# Selected configuration interaction with a rigorous bound on everything left out: one C≡C bond of phenylacetylene

Phenylacetylene (C₈H₆, SMILES C#Cc1ccccc1, with its heavy atoms numbered from the left). It lies in the yz plane. Bond lengths in Å: C1–C2 1.20. We keep 6 electrons in 6 localized RHF/6-31G orbitals, and freeze the other 48. Filled in the mean field: 1 = σ(C1–C2), 2 = πy(C1–C2), 3 = πx(C1–C2). Empty: 4 = πy*(C1–C2), 5 = πx*(C1–C2), 6 = σ*(C1–C2). The exchange integrals (pq|pq) listed below are rounded up, to keep the repulsion positive.

H = Σ h_pq E_pq + ½ Σ (pq|rs) (E_pq E_rs − δ_qr E_ps), where E_pq = a†_p↑ a_q↑ + a†_p↓ a_q↓. It is defined by these rounded integrals, in millihartree, with h_pq = h_qp and (pq|rs) = (qp|rs) = (rs|pq). Any others are zero.
h11 = −3765, h22 = −2731, h33 = −2704, h44 = −2432, h55 = −2385, h66 = −2134, h16 = −2, h24 = 16, h35 = 16
(11|11) = 763, (11|22) = 540, (11|33) = 534, (11|44) = 541, (11|55) = 535, (11|66) = 729, (22|22) = 477, (22|33) = 434, (22|44) = 488, (22|55) = 447, (22|66) = 541, (33|33) = 468, (33|44) = 448, (33|55) = 477, (33|66) = 535, (44|44) = 524, (44|55) = 477, (44|66) = 567, (55|55) = 512, (55|66) = 560, (66|66) = 750
(12|12) = 80, (13|13) = 79, (14|14) = 32, (15|15) = 31, (16|16) = 139, (23|23) = 20, (24|24) = 141, (25|25) = 14, (26|26) = 33, (34|34) = 15, (35|35) = 135, (36|36) = 33, (45|45) = 21, (46|46) = 51, (56|56) = 50
(11|24) = −5, (11|35) = −6, (22|24) = −4, (22|35) = −3, (33|16) = 2, (33|24) = −1, (33|35) = −1, (44|16) = −5, (44|24) = −8, (44|35) = −6, (55|16) = −8, (55|24) = −10, (55|35) = −12, (66|16) = −2, (66|24) = −7, (66|35) = −7
(12|14) = −1, (12|26) = 1, (12|46) = 58, (13|15) = −2, (13|36) = 1, (13|56) = 57, (14|26) = 31, (14|46) = −2, (15|36) = 30, (15|56) = −3, (16|24) = 106, (16|35) = 104, (23|45) = 18, (24|35) = 109, (25|34) = 14, (25|45) = −1, (26|46) = −1, (34|45) = −1, (36|56) = −1

Proved bounds are rounded outwards, and the gaps between them come from the printed numbers. Means, estimates and other approximate numbers below are rounded one at a time, so a list of them can miss its exact total in the last digit, and one that shows as zero may just be small.

Let E be the lowest energy of 6 electrons with total spin 0. Diagonalizing H among a few configurations gives an upper bound, and second-order perturbation theory estimates what the others add. The aim is to turn that estimate into a lower bound, without using any matrix element between two of the others. Write n1 = E_11, T12 = E_12 + E_21 and so on.

## A cheap bound that depends only on the occupations

Let δn = n − (2, 2, 2, 0, 0, 0), and let X_pq be δn_p for p = q and T_pq for p < q. Let W = ½ Σ (pq|rs) X_pq X_rs, summed over p ≤ q and r ≤ s. Then H − W is a one-electron operator, which is h plus the mean field's Hartree potential, less its Hartree energy and the self-interaction ½ Σ (pr|rq) E_pq:
H − W = −11591 − 653 δn1 − 211.5 δn2 − 207 δn3 + 130 δn4 + 151.5 δn5 + 948 δn6 + 4.5 T16 + 3.5 T24 + 4.5 T35
Completing the square on each T in W leaves a screened repulsion between the δn alone. Rounded, with its diagonal lowered until an exact Cholesky factorization shows that W − W′ is a sum of squares, it is
W′ = 380 δn1² + 237.5 δn2² + 233 δn3² + 261 δn4² + 254.5 δn5² + 373.5 δn6² + 540 δn1 δn2 + 534 δn1 δn3 + 541 δn1 δn4 + 534 δn1 δn5 + 728 δn1 δn6 + 434 δn2 δn3 + 488 δn2 δn4 + 447 δn2 δn5 + 541 δn2 δn6 + 448 δn3 δn4 + 477 δn3 δn5 + 535 δn3 δn6 + 476 δn4 δn5 + 567 δn4 δn6 + 559 δn5 δn6
Squaring a_p ± a_q and its adjoint shows that ±T_pq is at most n_p + n_q, at most 4 − n_p − n_q, and so at most 2. Bound each T in H − W by the first of these if the mean field puts fewer than two electrons in p and q, by the second if it puts more, and otherwise by 2. Then H ≥ M, where
M = −11616 − 653 δn1 − 211.5 δn2 − 207 δn3 + 130 δn4 + 151.5 δn5 + 948 δn6 + W′

From here on, write the occupations in a row, and measure energies from that of the mean-field determinant 222000, which is −11018. M is −598 there, so it is a poor bound by itself. But it is positive for most occupations, and only five of the 141 ways to occupy the orbitals with this spin have M ≤ 0:
222000: −598, 221100: −215, 221010: −229, 212100: −246, 212010: −190

## Completing the square on the coupling

Let P project on some chosen occupations, with all their spin couplings, and Q on the rest. Take an energy L below the M of all the rest, and let D = Q (M − L) Q and C = Q H P. Then
H − L = (D + C)† D⁻¹ (D + C) + Q (H − M) Q + [P (H − L) P − C† D⁻¹ C].
The first two terms are nonnegative, so E ≥ L whenever the small matrix in brackets is. That matrix is second-order perturbation theory, with M in its denominators in place of the true energies. In each round below, the matrix in brackets was checked to be positive in exact arithmetic, and the upper bound, which is the lowest eigenvalue of PHP rounded up, was checked too. We stop if the two bounds differ by less than 1 millihartree plus 12% of the upper bound's size. Start with P as the occupations just listed.

## Round 1

P has five states. The upper bound is 0.0, and the highest L that works is −255.0. The lowest eigenvector x of the matrix in brackets has its main weights of about 1.00 on 222000.
For the main occupations outside P, the table shows the length v of the part of Hx that has them, the mean energy H̄ of that part, and how much it lowers the energy of x in perturbation theory and in the bound. The table has up to ten of them, those for which its last column is largest.

| occupations | v | H̄ | M | v²/(H̄ − L) | v²/(M − L) |
| --- | --- | --- | --- | --- | --- |
| 220020 | 135.2 | 846 | 161 | 16.6 | 43.9 |
| 220002 | 33.0 | 2484 | 1998 | 0.4 | 0.5 |
| 211110 | 205.6 | 1085 | 138 | 31.5 | 107.6 |
| 202200 | 141.0 | 811 | 127 | 18.7 | 52.0 |
| 202002 | 33.0 | 2483 | 2001 | 0.4 | 0.5 |
| 121011 | 185.6 | 2372 | 1421.5 | 13.1 | 20.5 |
| 112101 | 188.8 | 2361 | 1405.5 | 13.6 | 21.5 |
| 022200 | 32.0 | 1881 | 1368 | 0.5 | 0.6 |
| 022020 | 31.0 | 1929 | 1413 | 0.4 | 0.6 |
| 022002 | 139.0 | 3443 | 2706 | 5.2 | 6.5 |

Summed over everything outside P, with unrounded values, the energy of x is lowered by about 101.0 in perturbation theory and by 255.2 in the bound.
In the table, the difference is largest for 220020, 211110 and 202200, so move those into P.

## Round 2

P has nine states. The upper bound is −63.1, and the highest L that works is −108.1. The lowest eigenvector x of the matrix in brackets has its main weights of about 0.95 on 222000, 0.02 on 211110 and 0.02 on 202200.

| occupations | v | H̄ | M | v²/(H̄ − L) | v²/(M − L) |
| --- | --- | --- | --- | --- | --- |
| 220200 | 14.0 | 696 | 260 | 0.2 | 0.5 |
| 220002 | 26.5 | 2484 | 1998 | 0.3 | 0.3 |
| 202020 | 13.0 | 747 | 308 | 0.2 | 0.4 |
| 202002 | 25.9 | 2483 | 2001 | 0.3 | 0.3 |
| 200220 | 58.7 | 1697 | 946 | 1.9 | 3.3 |
| 121011 | 152.6 | 2348 | 1421.5 | 9.5 | 15.2 |
| 112101 | 155.1 | 2334 | 1405.5 | 9.9 | 15.9 |
| 110121 | 42.8 | 3216 | 2242.5 | 0.6 | 0.8 |
| 101211 | 44.7 | 3193 | 2226.5 | 0.6 | 0.9 |
| 022002 | 135.8 | 3443 | 2706 | 5.2 | 6.6 |

Summed over everything outside P, with unrounded values, the energy of x is lowered by about 29.3 in perturbation theory and by 45.1 in the bound.
In the table, the difference is largest for 200220, 121011, 112101 and 022002, so move those into P.

## Round 3

P has 15 states. The upper bound is −87.9, and the highest L that works is −94.8. The lowest eigenvector x of the matrix in brackets has its main weights of about 0.94 on 222000, 0.02 on 211110 and 0.02 on 202200.

Summed over everything outside P, with unrounded values, the energy of x is lowered by about 5.0 in perturbation theory and by 7.2 in the bound.
The two bounds are now close, so stop here.

## Result

So −11112.8 ≤ E ≤ −11105.9 is proved for this Hamiltonian. The window is 6.9 millihartree wide, against the 87.9 by which the upper bound lies below the mean-field determinant. Diagonalizing in floating point gives E ≈ −11110.4, which isn't part of the proof.

# The same method for one C≡C bond of phenylacetylene with its C1–C2 bond stretched to 1.55 Å

Phenylacetylene (C₈H₆, SMILES C#Cc1ccccc1, with its heavy atoms numbered from the left), with its C1–C2 bond stretched from 1.20 to 1.55 Å. It lies in the yz plane. We keep 6 electrons in 6 localized RHF/6-31G orbitals, and freeze the other 48. Filled in the mean field: 1 = σ(C1–C2), 2 = πy(C1–C2), 3 = πx(C1–C2). Empty: 4 = πy*(C1–C2), 5 = πx*(C1–C2), 6 = σ*(C1–C2). The exchange integrals (pq|pq) listed below are rounded up, to keep the repulsion positive.

H = Σ h_pq E_pq + ½ Σ (pq|rs) (E_pq E_rs − δ_qr E_ps), where E_pq = a†_p↑ a_q↑ + a†_p↓ a_q↓. It is defined by these rounded integrals, in millihartree, with h_pq = h_qp and (pq|rs) = (qp|rs) = (rs|pq). Any others are zero.
h11 = −3194, h22 = −2393, h33 = −2350, h44 = −2276, h55 = −2207, h66 = −2375, h16 = −6, h24 = 7, h35 = 7
(11|11) = 654, (11|22) = 470, (11|33) = 461, (11|44) = 483, (11|55) = 474, (11|66) = 648, (22|22) = 425, (22|33) = 385, (22|44) = 444, (22|55) = 404, (22|66) = 482, (33|33) = 410, (33|44) = 404, (33|55) = 426, (33|66) = 473, (44|44) = 484, (44|55) = 437, (44|66) = 516, (55|55) = 468, (55|66) = 505, (66|66) = 687
(12|12) = 61, (13|13) = 59, (14|14) = 30, (15|15) = 29, (16|16) = 157, (23|23) = 17, (24|24) = 148, (25|25) = 14, (26|26) = 30, (34|34) = 14, (35|35) = 136, (36|36) = 29, (45|45) = 19, (46|46) = 45, (56|56) = 44
(11|16) = −4, (11|24) = −8, (11|35) = −8, (22|16) = −2, (22|24) = −5, (22|35) = −3, (33|16) = 8, (33|24) = 6, (33|35) = 9, (44|16) = −4, (44|24) = −6, (44|35) = −4, (55|16) = −18, (55|24) = −20, (55|35) = −20, (66|16) = 1, (66|24) = −4, (66|35) = −3
(12|14) = −3, (12|26) = −1, (12|46) = 48, (13|15) = −5, (13|36) = 2, (13|56) = 46, (14|26) = 29, (14|46) = −2, (15|36) = 28, (15|56) = −7, (16|24) = 116, (16|35) = 111, (23|34) = 1, (23|45) = 16, (24|35) = 115, (25|34) = 13, (25|45) = −2, (26|46) = −1, (36|56) = −1

Let E be the lowest energy of 6 electrons with total spin 0.

## A cheap bound that depends only on the occupations

Let δn = n − (2, 2, 2, 0, 0, 0), and let X_pq be δn_p for p = q and T_pq for p < q. Let W = ½ Σ (pq|rs) X_pq X_rs, summed over p ≤ q and r ≤ s. Then H − W is a one-electron operator, which is h plus the mean field's Hartree potential, less its Hartree energy and the self-interaction ½ Σ (pr|rq) E_pq:
H − W = −9982 − 519 δn1 − 180.5 δn2 − 170.5 δn3 + 16 δn4 + 46 δn5 + 335 δn6 + 3.5 T16 + T24 + 11.5 T35
Completing the square on each T in W leaves a screened repulsion between the δn alone. Rounded, with its diagonal lowered until an exact Cholesky factorization shows that W − W′ is a sum of squares, it is
W′ = 325.5 δn1² + 211.5 δn2² + 203.5 δn3² + 241 δn4² + 231.5 δn5² + 342.5 δn6² + 470 δn1 δn2 + 461 δn1 δn3 + 483 δn1 δn4 + 473 δn1 δn5 + 648 δn1 δn6 + 385 δn2 δn3 + 444 δn2 δn4 + 403 δn2 δn5 + 482 δn2 δn6 + 404 δn3 δn4 + 427 δn3 δn5 + 473 δn3 δn6 + 436 δn4 δn5 + 516 δn4 δn6 + 504 δn5 δn6
Squaring a_p ± a_q and its adjoint shows that ±T_pq is at most n_p + n_q, at most 4 − n_p − n_q, and so at most 2. Bound each T in H − W by the first of these if the mean field puts fewer than two electrons in p and q, by the second if it puts more, and otherwise by 2. Then H ≥ M, where
M = −10014 − 519 δn1 − 180.5 δn2 − 170.5 δn3 + 16 δn4 + 46 δn5 + 335 δn6 + W′

From here on, write the occupations in a row, and measure energies from that of the mean-field determinant 222000, which is −9395. M is −619 there, so it is a poor bound by itself. But it is positive for most occupations, and only 17 of the 141 ways to occupy the orbitals with this spin have M ≤ 0:
222000: −619, 221100: −392, 221010: −394.5, 221001: −40.5, 220200: −84, 220110: −155.5, 220020: −154, 212100: −414, 212010: −352.5, 212001: −31.5, 211200: −168, 211110: −175.5, 211020: −110, 202200: −192, 202110: −135.5, 202020: −6, 122100: −0.5

## Completing the square on the coupling

In each round below, the matrix in brackets was checked to be positive in exact arithmetic, and the upper bound, which is the lowest eigenvalue of PHP rounded up, was checked too. Start with P as the occupations just listed.

## Round 1

P has 18 states. The upper bound is −89.6, and the highest L that works is −198.8. The lowest eigenvector x of the matrix in brackets has its main weights of about 0.72 on 222000, 0.09 on 221010, 0.03 on 220020, 0.11 on 212100, 0.03 on 211110 and 0.02 on 202200.

| occupations | v | H̄ | M | v²/(H̄ − L) | v²/(M − L) |
| --- | --- | --- | --- | --- | --- |
| 210120 | 127.4 | 940 | 79 | 14.3 | 58.4 |
| 201210 | 122.2 | 901 | 60.5 | 13.6 | 57.6 |
| 200220 | 79.6 | 1067 | 329 | 5.0 | 12.0 |
| 122001 | 114.8 | 1079 | 255 | 10.3 | 29.0 |
| 121011 | 113.8 | 1401 | 498.5 | 8.1 | 18.6 |
| 120021 | 66.6 | 1610 | 758 | 2.5 | 4.6 |
| 112101 | 132.2 | 1404 | 481 | 10.9 | 25.7 |
| 111111 | 131.5 | 1863 | 738.5 | 8.4 | 18.4 |
| 102201 | 69.1 | 1564 | 724 | 2.7 | 5.2 |
| 022002 | 133.3 | 1889 | 1169 | 8.5 | 13.0 |

Summed over everything outside P, with unrounded values, the energy of x is lowered by about 91.4 in perturbation theory and by 254.5 in the bound.
In the table, the difference is largest for 210120, 201210, 122001, 121011, 112101 and 111111, so move those into P.

## Round 2

P has 30 states. The upper bound is −116.8, and the highest L that works is −167.1. The lowest eigenvector x of the matrix in brackets has its main weights of about 0.85 on 222000, 0.03 on 220020, 0.04 on 211110 and 0.05 on 202200.

| occupations | v | H̄ | M | v²/(H̄ − L) | v²/(M − L) |
| --- | --- | --- | --- | --- | --- |
| 220002 | 25.2 | 1141 | 684 | 0.5 | 0.7 |
| 202002 | 25.5 | 1146 | 700 | 0.5 | 0.7 |
| 200220 | 99.4 | 1067 | 329 | 8.0 | 19.9 |
| 110121 | 103.3 | 2006 | 1012 | 4.9 | 9.1 |
| 101211 | 109.3 | 1969 | 995.5 | 5.6 | 10.3 |
| 022200 | 21.6 | 1250 | 785 | 0.3 | 0.5 |
| 022002 | 128.0 | 1889 | 1169 | 8.0 | 12.3 |
| 020022 | 47.4 | 2413 | 1710 | 0.9 | 1.2 |
| 011112 | 62.4 | 2617 | 1692.5 | 1.4 | 2.1 |
| 002202 | 52.7 | 2370 | 1680 | 1.1 | 1.5 |

Summed over everything outside P, with unrounded values, the energy of x is lowered by about 31.6 in perturbation theory and by 59.0 in the bound.
In the table, the difference is largest for 200220, 110121, 101211 and 022002, so move those into P.

## Round 3

P has 36 states. The upper bound is −136.0, and the highest L that works is −143.3. The lowest eigenvector x of the matrix in brackets has its main weights of about 0.88 on 222000, 0.03 on 220020, 0.03 on 211110 and 0.04 on 202200.

Summed over everything outside P, with unrounded values, the energy of x is lowered by about 5.2 in perturbation theory and by 7.5 in the bound.
The two bounds are now close, so stop here.

## Result

So −9538.3 ≤ E ≤ −9531.0 is proved for this Hamiltonian. The window is 7.3 millihartree wide, against the 136 by which the upper bound lies below the mean-field determinant. Diagonalizing in floating point gives E ≈ −9536.0, which isn't part of the proof.